Free energy of the two-species Widom–Rowlinson gas on the ruby lattice

The infinite ruby lattice has sites A to F in each cell (x,y). The bonds are A–B, A–C, A–D(−1,0), A–E(0,−1), B–C, B–D, B–F(0,−1), C–E, C–F(−1,0), D–E, D–F, E–F and their translates, where a bare letter means cell 0. Each site is empty (0, with n = 0) or holds a particle a or b (n = 1). cᵢⱼ is 1 for two particles of different species and otherwise 0. The Boltzmann weight has a factor (1 − cᵢⱼ) for each bond and (1/2)^nᵢ for each site. Z sums these weights on a box of N sites with free boundaries. Bound p = lim (ln Z)/N, which is −βf per site.

Bounds are rounded outwards (lower ones down, upper ones up). Gaps and percentages come from the printed numbers.

Give the states 0, a, b independent probabilities (2/3, 1/3, 0) on every site, which breaks no exclusion. By Gibbs–Bogoliubov, p is at least any state's entropy plus its mean log weight, here 0.6365 + (1/3) ln(1/2), so p ≥ 0.4054.

Order the sites by y, then x, then letter, and write the weight as a product of one factor W per site, which depends on that site and on a few earlier ones, its shield. Summing over the last site turns its W into a number R(shield), and so on backwards, so each site multiplies Z by between min R and max R. Moving a positive factor from some sites in one W to their translates in another leaves p unchanged, and can make R more even. Each site is numbered 0, and its shield 1, 2, … is the first k of its list, but always includes those before the semicolon, with which it interacts.
A: D(−1,0), E(0,−1); F(−1,0), F(0,−1), E(1,−1), F(1,−1), E(2,−1)
B: A, F(0,−1); F(−1,0), E(1,−1), F(1,−1), E(2,−1), E(−1,0)
C: B, A, F(−1,0); E(1,−1), F(1,−1), E(−1,0), E(2,−1)
D: B; C, E(1,−1), F(1,−1), E(2,−1), F(−1,0), F(2,−1)
E: D, C; F(1,−1), E(1,−1), F(−1,0), E(−1,0), E(2,−1)
F: E, D; F(1,−1), E(1,−1), E(2,−1), F(−1,0), F(2,−1)
Shield states are listed up to permuting the species. States that break an exclusion within the shield cannot occur, and are left out.

With nothing moved, only the sites that interact with site 0 matter.
A: W = (1 − c₀₁)(1 − c₀₂) · (1/2)^n₀, so R(00) = 1 + 2×1/2 = 2, R(0a) = R(a0) = R(aa) = 1 + 1/2 = 3/2, R(ab) = 1.
B: W = (1 − c₀₁)(1 − c₀₂) · (1/2)^n₀, so R(00) = 1 + 2×1/2 = 2, R(0a) = R(a0) = R(aa) = 1 + 1/2 = 3/2, R(ab) = 1.
C: With the exclusion already obeyed on 1–2, W = (1 − c₀₁)(1 − c₀₂)(1 − c₀₃) · (1/2)^n₀, so R(000) = 1 + 2×1/2 = 2, R(0ab) = R(a0b) = R(aab) = 1, and otherwise R = 3/2.
D: W = (1 − c₀₁) · (1/2)^n₀, so R(0) = 1 + 2×1/2 = 2, R(a) = 1 + 1/2 = 3/2.
E: W = (1 − c₀₁)(1 − c₀₂) · (1/2)^n₀, so R(00) = 1 + 2×1/2 = 2, R(0a) = R(a0) = R(aa) = 1 + 1/2 = 3/2, R(ab) = 1.
F: With the exclusion already obeyed on 1–2, W = (1 − c₀₁)(1 − c₀₂) · (1/2)^n₀, so R(00) = 1 + 2×1/2 = 2, R(0a) = R(a0) = R(aa) = 1 + 1/2 = 3/2.
Hence 1 × 1 × 1 × 3/2 × 1 × 3/2 ≤ e^(6p) ≤ 2 × 2 × 2 × 2 × 2 × 2, and 0.135 ≤ p ≤ 0.694.

At k = 1, move factors from 2 of A to 0 of E; 1 of B to 0 of A; 2 of C to 0 of A; 1 of C to 0 of B; 1 of D to 0 of B; 2 of E to 0 of C; 2 of F to 0 of D; 1 of F to 0 of E; 1,2 of C to 0,1 of B and 1,2 of F to 0,1 of E.
A: W = (1 − c₀₁)(1 − c₀₂) · (1/2)^n₀ · (5/4)^(−n₀ + n₂) · (3/4)^n₀, so R(00) = 1 + 2×3/10 = 8/5, R(0a) = R(aa) = 5/4 + 3/8 = 13/8, R(a0) = 1 + 3/10 = 13/10, R(ab) = 5/4.
B: W = (1 − c₀₁)(1 − c₀₂) · (1/2)^n₀ · (5/4)^(−n₀ + n₁) · (3/4)^(n₀ − n₀n₁), so R(00) = 1 + 2×3/10 = 8/5, R(0a) = 1 + 3/10 = 13/10, R(a0) = R(aa) = 5/4 + 1/2 = 7/4, R(ab) = 5/4.
C: With the exclusion already obeyed on 1–2, W = (1 − c₀₁)(1 − c₀₂)(1 − c₀₃) · (1/2)^n₀ · (4/3)^(n₁ − n₁n₂ + n₂) · (5/7)^n₀, so R(000) = 1 + 2×5/14 = 12/7, R(00a) = 1 + 5/14 = 19/14, R(0ab) = R(a0b) = R(aab) = 4/3, and otherwise R = 38/21.
D: W = (1 − c₀₁) · (1/2)^n₀ · (5/4)^n₁ · (3/4)^n₀, so R(0) = 1 + 2×3/8 = 7/4, R(a) = 5/4 + 15/32 = 55/32.
E: W = (1 − c₀₁)(1 − c₀₂) · (1/2)^n₀ · (4/5)^n₀ · (7/5)^n₂ · (3/4)^(n₀ − n₀n₁), so R(00) = 1 + 2×3/10 = 8/5, R(0a) = 7/5 + 21/50 = 91/50, R(a0) = R(ab) = 1 + 2/5 = 7/5, R(aa) = 7/5 + 14/25 = 49/25.
F: With the exclusion already obeyed on 1–2, W = (1 − c₀₁)(1 − c₀₂) · (1/2)^n₀ · (4/3)^(n₁ − n₁n₂ + n₂), and R = 1 + 2×1/2 = 2 always.
Hence 5/4 × 5/4 × 4/3 × 55/32 × 7/5 × 2 ≤ e^(6p) ≤ 13/8 × 7/4 × 38/21 × 7/4 × 49/25 × 2, and 0.384 ≤ p ≤ 0.594.

Next, arbitrary moved factors are optimized for each side separately, the lower one by a local search. The upper bound is then the Markov entropy decomposition, which replaces the entropy per site by that of a site given its shield. Gaps are relative to Δ ≈ 0.511, the midpoint of the best bounds.
k | shield states | p ≥ | p ≤ | gap/Δ | time
1 | 32 | 0.485 | 0.555 | 14% | 0.3 s
2 | 34 | 0.491 | 0.544 | 10% | 0.3 s
3 | 72 | 0.498 | 0.525 | 5.3% | 0.4 s
4 | 180 | 0.5098 | 0.5126 | 0.55% | 0.7 s
5 | 465 | 0.51067 | 0.51161 | 0.18% | 2 s
6 | 1,207 | 0.51097 | 0.51135 | 0.074% | 10 s
7 | 3,160 | 0.51106 | 0.51125 | 0.037% | 22 s

The Bethe approximation, 0.5070, lies 0.79% of Δ below the best lower bound. At k = 5, the upper bound is 0.694 with nothing moved, 0.5771 with one-site factors, 0.51412 with pairs, 0.51163 with triples and 0.51161 with four-site factors, as with all factors.

The local distribution that attains the k = 7 upper bound has, uncertified, ⟨nᵢ⟩ = 0.322, against 0.333 in the product state. With the weight (1/2)^(nᵢ) changed to w^(nᵢ), the bounds on p are these.
w | product state ≥ | k = 5 ≥ | k = 5 ≤
1/5 | 0.182 | 0.273395 | 0.273438
1/3 | 0.287 | 0.39223 | 0.39249
2/5 | 0.336 | 0.44271 | 0.44318
1/2 | 0.405 | 0.51067 | 0.51161
3/5 | 0.470 | 0.5714 | 0.5731
2/3 | 0.510 | 0.6087 | 0.6110
4/5 | 0.587 | 0.6772 | 0.6810